Two-electron density-matrix bounds for quartet ZrF, (11e, 10o)

The bond length is set to 1.89 Å. H is the Coulomb Hamiltonian of 11 electrons in the 10 natural orbitals of a ⁴A₂ CASSCF/def2-TZVP (core potential on Zr) solution, with 5 inner orbitals (3 a₁, 1 b₁, 1 b₂) kept full. This finite model is defined by its integrals in double precision, and its lower bounds say nothing about the continuum.

Orbitals (C2v labels; main atomic weights; outer means beyond the valence shells):
1 (a₁): F 2sσ
2 (a₁): σ on F; F 2p 86%, Zr 4d 9%
3 (b₁), 4 (b₂): F 2pπ
5 (a₁): Zr 5sσ
6 (a₁), 7 (a₂): Zr 4dδ
8 (b₁), 9 (b₂): outer F pπ
10 (a₁): partly outer F pσ

The determinant Φ with occupations |2222111000⟩ and unpaired spins up lies at −146.0168 hartree. E is H's lowest quartet eigenvalue, in millihartree (mEh) from there, and −E will be called the correlation energy. How closely does each positivity condition bound E, and what does it forbid?

Energy bounds are rounded outwards (lower ones down, upper ones up). The gaps and percentages that follow come from the printed numbers, and are rounded down where marked ≥.

⟨H⟩ is linear in the one- and two-electron density matrices (the moments), so its minimum under conditions that every state obeys is a lower bound, here certified in interval arithmetic. The minimizing moments are called the optimum. With annihilators a, occupations n = a†a and their total N, ⟨B†B⟩ ≥ 0 for any linear combination B of monomials aa (D), a†a† (Q) or a†a (G). For aaa (T1) or a†aa (T2), the three-electron terms cancel in ⟨B†B + BB†⟩ ≥ 0. T2′ is ⟨B†B + CC†⟩ ≥ 0, where C is of type a†aa and B adds single annihilators to it. The moments are averaged over the quartet (Ψ's below, too), and obey the sum rules ⟨S²⟩ = 15/4 and ⟨X(N − 11)⟩ = 0 for X = 1 or a†a. So the 11 electrons form 16 singlet and 39 triplet pairs, and the 9 holes 21/2 and 51/2. The 755 distinct moments fill blocks of these sizes.
operators | A₁ | A₂ | B₁ | B₂
D, Q, spin 0 | 22 | 9 | 12 | 12
D, Q, spin 1 | 12 | 9 | 12 | 12
G, spin 0 | 34 | 18 | 24 | 24
G, spin 1 | 34 | 18 | 24 | 24
T1, spin 1/2 | 93 | 73 | 82 | 82
T1, spin 3/2 | 24 | 32 | 32 | 32
T2, spin 1/2 | 284 | 220 | 248 | 248
T2, spin 3/2 | 117 | 105 | 114 | 114

H couples Φ by V = 298 mEh to a function with occupations |2211111110⟩ that lies Δ = 2875 above it, so those two alone reach about Δ/2 − √(V² + Δ²/4) = −31. Full CI (5,008 ⁴A₂ functions) gives a state Ψ with the leading weights |2222111000⟩ 0.971, |2211111110⟩ 0.0061, |2112111101⟩ 0.0057, |2121111011⟩ 0.0057, |2202111200⟩ 0.0035, |2220111020⟩ 0.0035 and occupations 1.999, 1.981, 1.980, 1.980, 1.000, 1.000, 1.000, 0.020, 0.020, 0.019. Ψ proves E ≤ −107.171 and is numerically exact, so a lower bound's gap to that is its own slack. Among cheaper upper bounds, CISD (250 functions) gives −103.4, CISDT (1,268 functions) gives −103.6 and CISDTQ (3,113 functions) gives −107.125, with excitations counted by orbital occupations.

In the ladder, Pauli caps each spin orbital at one electron. An eigenvalue is the least value of a condition's mean square over B with coefficients of norm 1, and the last column has those below −10⁻⁵ of the next two conditions, at each optimum.
conditions | E ≥ | gap | gap over −E | seconds | eigenvalues
D | −11650 | 11542.829 | 10770% | 0.3 | Q −3.0, G −10
D+Pauli | −9065 | 8957.829 | 8358% | 0.3 | Q −1.0, G −8.2
DQ | −1481 | 1373.829 | 1282% | 0.4 | G −3.3, T1 −0.50
DG | −124.02 | 16.849 | 16% | 0.6 | Q −0.054, T1 −0.052
DQG | −112.48 | 5.309 | 5.0% | 0.7 | T1 −0.0043, T2 −0.0068
DQG+T1 | −109.69 | 2.519 | 2.4% | 1.6 | T2 −0.00072, T2′ −0.0010
DQG+T2 | −107.922 | 0.751 | 0.70% | 11 | T1 −0.00007, T2′ −0.00022
DQG+T1+T2 | −107.901 | 0.730 | 0.68% | 13 | T2′ −0.00019
DQG+T1+T2′ | −107.434 | 0.263 | 0.25% | 14 | –

D alone lets orbital 1 [F 2sσ] hold 6.01 electrons, and Pauli closes 22% of the D gap.

The D+Pauli optimum violates Q, for example on orbital 6 [Zr 4dδ]. For B = a†₆↑a†₆↓, B†B = (1−n₆↑)(1−n₆↓) = 1 − n₆↑ − n₆↓ + n₆↑n₆↓ has the rounded mean 0.000 in Ψ, but −0.881 in that optimum. In all, Q closes 85% of the D+Pauli gap. Imposing this inequality alone gives E ≥ −9029, or 0.5% of the gain from Q.

The DQ optimum violates G, for example on orbitals 2 [σ on F] and 5 [Zr 5sσ]. For B = a†₂↑a₅↑, B†B = (1−n₂↑)n₅↑ = n₅↑ − n₂↑n₅↑ has the mean 0.005 in Ψ, but −1.104 in that optimum. In all, G closes 99.6% of the DQ gap. Imposing this inequality alone gains next to nothing. All of G on these 2 orbitals gives E ≥ −1463, or 1.3% of the gain from G.

The DG optimum violates Q, for example on orbital 5 [Zr 5sσ]. For B = a†₅↑a†₅↓, B†B = (1−n₅↑)(1−n₅↓) = 1 − n₅↑ − n₅↓ + n₅↑n₅↓ has the rounded mean 0.000 in Ψ, but −0.032 in that optimum. In all, Q closes 68% of the DG gap. Imposing this inequality alone gives E ≥ −122.86, or 10% of the gain from Q.

The DQG optimum violates T1, for example on orbitals 3, 4 [F 2pπ] and 8, 9 [outer F pπ]. Take B₁ = a₈↑a₄↓a₄↑ and B₂ = a₉↓a₄↑a₃↑ (braces are anticommutators).
rounded mean of | Ψ | DQG
{B₁†, B₁} = n₄↑n₄↓n₈↑ + (1−n₄↑)(1−n₄↓)(1−n₈↑) = 1 − n₄↑ − n₄↓ − n₈↑ + n₄↑n₄↓ + n₄↑n₈↑ + n₄↓n₈↑ | 0.0102 | 0.0095
{B₂†, B₂} = n₃↑n₄↑n₉↓ + (1−n₃↑)(1−n₄↑)(1−n₉↓) | 0.0053 | 0.0036
{B₁†, B₂} = −[n₄↑ + (1−n₄↑)]a†₄↓a†₈↑a₉↓a₃↑ = −a†₄↓a†₈↑a₉↓a₃↑ | −0.0067 | −0.0073
In the last column the cross term's size exceeds the Cauchy–Schwarz limit √(0.0095×0.0036) = 0.0058. For B = B₁ + 2B₂, ⟨B†B + BB†⟩ = 0.0095 + 4×0.0036 − 4×0.0073 = −0.0053, against 0.0046 in Ψ. In all, T1 closes 53% of the DQG gap. Imposing this 2×2 block alone gives E ≥ −112.14, or 12% of the gain from T1. All of T1 on these 4 orbitals gives E ≥ −111.88, or 22% of that gain.

The DQG optimum violates T2, for example on orbitals 2 [σ on F] and 6 [Zr 4dδ]. For B = a†₂↓a₆↓a₆↑, {B†, B} = (1−n₂↓)n₆↑n₆↓ + n₂↓(1−n₆↑)(1−n₆↓) = n₂↓ − n₂↓n₆↑ − n₂↓n₆↓ + n₆↑n₆↓ has the rounded mean 0.0000 in Ψ, but −0.0012 in that optimum. In all, T2 closes 86% of the DQG gap. Imposing this inequality alone gains next to nothing. All of T2 on these 2 orbitals gains next to nothing.

The DQG+T1 optimum violates T2, for example on orbitals 1 [F 2sσ] and 6 [Zr 4dδ]. For B = a†₁↓a₆↓a₁↑, {B†, B} = n₁↑(1−n₁↓)n₆↓ + (1−n₁↑)n₁↓(1−n₆↓) = n₁↓ − n₁↑n₁↓ + n₁↑n₆↓ − n₁↓n₆↓ has the mean 0.00005 in Ψ, but −0.00008 in that optimum. In all, T2 closes 71% of the DQG+T1 gap. Imposing this inequality alone gains next to nothing. All of T2 on these 2 orbitals gains next to nothing.

T2′ closes 64% of the DQG+T1+T2 gap. Its eigenvalue −0.00019 at that optimum belongs to B = 0.94 a₁₀↑ + 0.10 a†₁₀↓a₈↓a₈↑ + 0.10 a†₁₀↓a₉↓a₉↑ + …

The optima's moments, here and above, are uncertified. In this selection, n with no arrow counts both spins, and S is an orbital's spin.
rounded mean of | Ψ | DQG+T1+T2′ | DQG+T1 | DQG | DQ
n₁ | 1.999 | 1.999 | 1.999 | 1.999 | 1.991
n₂ | 1.981 | 1.981 | 1.980 | 1.978 | 1.061
n₃, n₄ | 1.980 | 1.980 | 1.979 | 1.977 | 1.056
n₅ | 1.000 | 1.000 | 1.001 | 1.008 | 1.004
n₆, n₇ | 1.000 | 1.000 | 1.000 | 0.999 | 1.000
n₈, n₉ | 0.020 | 0.020 | 0.021 | 0.021 | 0.944
n₁₀ | 0.019 | 0.019 | 0.020 | 0.020 | 0.944
a†₈↑a†₈↓a₃↓a₃↑ | −0.060 | −0.060 | −0.062 | −0.063 | −0.017
a†₁₀↑a†₁₀↓a₂↓a₂↑ | −0.058 | −0.058 | −0.060 | −0.060 | −0.017
a†₈↑a†₈↓a₁↓a₁↑ | −0.009 | −0.009 | −0.012 | −0.016 | −0.001
S₆·S₇ | 0.250 | 0.250 | 0.250 | 0.249 | 0.000
S₃·S₈ | −0.008 | −0.008 | −0.009 | −0.008 | 0.000

So −107.434 ≤ E ≤ −107.171. CISD provably holds at least 103.4/112.48 ≥ 91.9% of the correlation energy by DQG, and 103.4/107.434 ≥ 96.2% by DQG+T1+T2′.